Thermal magnetization of the spin-½ transverse-field Ising antiferromagnet on the chain with third neighbours at T = 4

The infinite chain with third neighbours has a site at each integer. Sites that differ by 1 share a bond of type 1, and those that differ by 3 share a bond of type 2. Each site has Pauli matrices X, Y, Z, and H is the sum of XᵢXⱼ over bonds of type 1, (1/2) XᵢXⱼ over bonds of type 2 and −Zᵢ over sites. Bound ⟨Z₁⟩, where spin 1 is on the site at 0, in any equilibrium state at temperature T = 4 that has all of H's symmetries.

Bounds are rounded outwards (lower ones down, upper ones up), unless marked "about". Gaps come from the printed numbers.

In equilibrium no local operator a can lower the free energy, which gives the energy–entropy balance ⟨a†[H,a]⟩/T ≥ ⟨a†a⟩ ln(⟨a†a⟩/⟨aa†⟩). The right side is convex, and so at least its tangent (1 + t)⟨a†a⟩ − c⟨aa†⟩ whenever c ≥ eᵗ.

Let spins 2, 3, 4, 5, 6, 7 and 8 be those at positions 1, −1, 3, −3, 2, 4 and −2. Then [H, X₁] = −2iY₁ and [H, Z₁] = −2iY₁X₂ − 2iY₁X₃ − iY₁X₄ − iY₁X₅, and so on. Symmetry, with complex conjugation, reduces the averages needed below to m₁ = ⟨Z₁⟩, m₂ = ⟨X₁X₂⟩ and m₃ = ⟨X₁X₄⟩. Each inequality is scaled to whole numbers.

For a lower bound:
a = X₂ has ⟨a†a⟩ = 1, ⟨aa†⟩ = 1 and ⟨a†[H,a]⟩ = 2m₁, and with t = 0, c = 1 gives m₁ ≥ 0.
So m₁ ≥ 0.

For an upper bound:
a = X₂ − iY₂ has ⟨a†a⟩ = 2 + 2m₁, ⟨aa†⟩ = 2 − 2m₁ and ⟨a†[H,a]⟩ = 4 + 4m₁ − 4m₂ − 2m₃, and with t = 1, c = 11/4 gives 5 − 17m₁ − 2m₂ − m₃ ≥ 0.
As no m exceeds 1 in size, m₁ ≤ 8/17, about 0.471.

Imposing this for every a on k connected sites, at 12 equally spaced t up to ±1.1, with stationarity and positive density matrices on k + 1 sites, is a semidefinite program. Gaps are relative to a 14-site cluster's uncertified 0.23.
k | shapes of k sites | unknown averages | m₁ ≥ | m₁ ≤ | gap | time
1 | 1 | 7 | 0.108 | 0.400 | 127% | 0.3 s
2 | 2 | 40 | 0.170 | 0.292 | 53% | 0.3 s
3 | 4 | 298 | 0.190 | 0.274 | 37% | 5 s

At k = 3, the range is [−0.804, 0.804] without the balance inequalities, [0.190, 0.467] with only the negative t, [0.156, 0.274] with only the positive t, and [0.185, 0.277] with four t up to ±0.9. Leaving out stationarity gives [0.183, 0.282]. At other temperatures, with the t spaced to suit, it is [0.059, 0.065] at T = 16, [0.111, 0.134] at T = 8, [0.269, 0.493] at T = 2 and [0.292, 0.691] at T = 1.